Charge transfer with three strictly correlated electrons on 6 sites of a square lattice

A finite lattice model has three electrons, at most one per site. The sites are A (1,0), B (0,1), C (3,0), D (3,1), E (4,1), F (5,1):

    A   C
  B     D E F

The Coulomb pair energy 100/r is rounded to w = 100, 71, 50, 45, 33, 32, 25, 24, 20 at squared distances r² = 1, 2, 4, 5, 9, 10, 16, 17, 25. For 0 ≤ x ≤ 0.9 the mean occupations are ρ = A 0.3, B x, C 0.3, D 0.9 − x, E 0.7, F 0.8. A plan is a mixture of configurations (lists of occupied sites) with these means, and V(x) is the least mean repulsion of any plan.

The pair energies are
   B  C   D   E   F
A 71 50  45  32  24
B    32  33  25  20
C       100  71  45
D           100  50
E               100

Lower bounds. For a potential u on the sites, let c be the least of repulsion minus summed u over the 20 configurations. Averaging over a plan gives V(x) ≥ c + Σ u_i ρ_i(x), a line of slope u_B − u_D. Each u below is optimal at the stated x, and a configuration that attains c is in brackets.
1. At x = 0, u = (19, 0, 95, 129, 150, 92) has c = 177 − 298 = −121 (ADE) and Σuρ = 328.9 − 129x, so V ≥ 207.9 − 129x.
2. At x = 0.9, u = (11, 0, 11, 17, 59, 28) has c = 128 − 70 = 58 (ABE) and Σuρ = 85.6 − 17x, so V ≥ 143.6 − 17x.
3. Lines 1 and 2 cross at x ≈ 0.57, where u = (11, 0, 71, 101, 143, 88) has c = 156 − 242 = −86 (AEF) and Σuρ = 286 − 101x, so V ≥ 200 − 101x.
4. Lines 1 and 3 cross at x ≈ 0.28, where u = (16, 0, 76, 110, 147, 92) has c = 119 − 218 = −99 (ADF) and Σuρ = 303.1 − 110x, so V ≥ 204.1 − 110x.
5. Lines 2 and 3 cross at x ≈ 0.67, where u = (11, 0, 71, 77, 119, 88) has c = 156 − 218 = −62 (AEF) and Σuρ = 247.6 − 77x, so V ≥ 185.6 − 77x.
6. Lines 3 and 4 cross at x ≈ 0.46, where u = (16, 0, 76, 106, 143, 88) has c = 119 − 210 = −91 (ADF) and Σuρ = 293.5 − 106x, so V ≥ 202.5 − 106x.

Upper bounds. At both ends, and wherever the highest line changes, a plan attains it:
x = 0: 0.4 DEF + 0.2 ADE + 0.2 CDF + 0.1 ADF + 0.1 CEF costs 0.4·250 + 0.2·177 + 0.2·195 + 0.1·119 + 0.1·216 = 207.9.
Lines 1 and 4, x = 3.8/19 = 0.2: 0.3 ADF + 0.3 CEF + 0.2 BDE + 0.2 DEF costs 0.3·119 + 0.3·216 + 0.2·158 + 0.2·250 = 182.1.
Lines 4 and 6, x = 1.6/4 = 0.4: 0.3 CEF + 0.2 AEF + 0.2 BDE + 0.2 BDF + 0.1 ADF costs 0.3·216 + 0.2·156 + 0.2·158 + 0.2·103 + 0.1·119 = 160.1.
Lines 6 and 3, x = 2.5/5 = 0.5: 0.3 AEF + 0.3 BDF + 0.2 CEF + 0.1 BCE + 0.1 BDE costs 0.3·156 + 0.3·103 + 0.2·216 + 0.1·128 + 0.1·158 = 149.5.
Lines 3 and 5, x = 14.4/24 = 0.6: 0.3 AEF + 0.3 BDF + 0.2 BCE + 0.1 BEF + 0.1 CEF costs 0.3·156 + 0.3·103 + 0.2·128 + 0.1·145 + 0.1·216 = 139.4.
Lines 5 and 2, x = 42/60 = 0.7: 0.3 AEF + 0.2 BCE + 0.2 BDF + 0.2 BEF + 0.1 BCF costs 0.3·156 + 0.2·128 + 0.2·103 + 0.2·145 + 0.1·97 = 131.7.
x = 0.9: 0.4 BEF + 0.3 BCF + 0.2 ABE + 0.1 AEF costs 0.4·145 + 0.3·97 + 0.2·128 + 0.1·156 = 128.3.
Mixing neighbouring plans attains it in between, so V is exact throughout. Its greatest sag below its end-to-end chord is 15.43, and relative to that the largest gap was 53% with 2 lines, 11% with 3 or 4 and 1.4% with 5.

At a kink two potentials are optimal, so their difference stops a combination of counts n from fluctuating:
x | slope | in every optimal plan
0.2 | −129 → −110 | 19n(BF) + 16n(AE) = 35
0.4 | −110 → −106 | n(ABC) = 1
0.5 | −106 → −101 | n(BEF) = 2
0.6 | −101 → −77 | n(DE) = 1
0.7 | −77 → −17 | n(AB) = 1
For any bias b between −77 and −17, V(x) − bx is least at x = 0.7.